Ground-state energy of a 3:1:1 mixture of parallel dipoles with Z = 1, 3 and 8 in 2 dimensions

Classical parallel dipoles of the species P, Q and R, with moments Z = 1, 3 and 8, fill a plane in the proportions 3:1:1. The pair energy is Z_i Z_j/r³. The dipoles are normal to the plane, and there is one per unit area on average. Bound E₀, the infimum of the energy per formula unit P₃QR over all periodic arrangements, with any cell.

Bounds are rounded outwards (lower ones down, upper ones up). Gaps and other differences come from the printed bounds.

Write 1/r³ = (2/√π) ∫ √τ exp(−τr²) dτ. Each Gaussian is nonnegative and so is its transform, so it contributes at least the larger of 0 and ½[(196/5)π/τ − 76], from the mean density and ΣZ² = 76. They cross at τ = (49/95)π. Integrating gives Onsager's smearing bound, E₀ ≥ (4π/3) × 76 × (49/95)^(3/2) ≥ 117.9.

A crystal with the energy ε per particle at density 1 has ερ^(3/2) at density ρ. Coexisting crystals at equal pressure then have the mean energy ⟨ε^(2/5)⟩^(5/2), so the table gives ε^(2/5). It has the pure crystals and the best compounds tried (overall or for this composition), whose free parameters are tuned within a range.
formula | structure type | if unmixed | change | value, at most
P | triangular | – | – | 1.816362
Q | triangular | – | – | 4.374208
R | triangular | – | – | 9.586815
PR | checkerboard | 5.701589 | −0.070 | 5.631502
PR₂ | double rows (b/a = 3.73) | 6.996664 | −0.048 | 6.948867
P₂R | double rows (b/a = 2.44) | 4.406513 | −0.078 | 4.328155
P₂R | centred honeycomb | 4.406513 | −0.069 | 4.337037
P₃R | centred kagome | 3.758975 | −0.032 | 3.727051
P₄R | squares in squares | 3.370453 | −0.067 | 3.303016
P₆R | triangles in triangles | 2.926427 | −0.033 | 2.893772
The lowest combination with the right composition is Q + (1/2) P₂R + (1/2) P₄R, with E ≤ 143.051. Here P₂R is c2mm with a = 1.667 and b/a = 2.444, P at (0, 0.289), R at (0, 0). Here P₄R is p4mm with a = 2.078, R at (0, 0), P at (0.233, 1/2).

More generally, replace each pair energy by a smooth h_ij(r) that is no larger. If the matrix of Fourier transforms ĥ_ij(k) is positive semidefinite, the sum of h over all pairs and self-pairs is a sum of squares over k, so keeping k = 0 alone gives E₀ ≥ [Σ n_i n_j ĥ_ij(0)/5 − Σ n_i h_ii(0)]/2, where n = 3, 1, 1. A semidefinite program takes h_ij as a Gaussian-smoothed pair energy plus a polynomial in r² times a Gaussian, and interval arithmetic verifies it. Its dual is the relaxed optimum, a set of neighbour shells (uncertified, and counted only above 0.02 neighbours) that no crystal need have. The table has the nearest shell of the pairs with R. Gaps are relative to the size of the upper bound.
method | R around P | R around Q | R around R | lower bound | gap | seconds (per Gaussian width)
Gaussians | – | – | – | 117.9 | 18% | –
degree 3 | 3.31 at 1.27 | 1.68 at 1.57 | – | 141.10 | 1.4% | 1.4
degree 7 | 2.44 at 1.19 | 1.69 at 1.43 | – | 142.203 | 0.59% | 3.2
degree 15 | 2.49 at 1.18 | 1.22 at 1.41 | 5.53 at 2.20 | 142.255 | 0.56% | 5.2
degree 25 | 2.41 at 1.18 | 1.44 at 1.41 | 5.12 at 2.20 | 142.275 | 0.54% | 13
So 142.275 ≤ E₀ ≤ 143.051. For comparison, Q has 6 Q around Q at 1.15; P₂R has 2 P around P at 0.89, 1 R around P at 1.18 and 2 R around R at 1.67; P₄R has 2 P around P at 0.78, 2 R around P at 1.15 and 4 R around R at 2.08.

Do the species mix? For one species with Z = 1 at density 1, the same method proves an energy ε of at least 4.4463725 per particle. By scaling, a fully separated state, whatever its crystals, has E ≥ 5[Σ n (Z²ε)^(2/5)/5]^(5/2) ≥ 148.461, and the pure crystals above give E ≤ 148.462. The combination above is lower, so mixing saves between 5.41 and 6.187 per formula unit.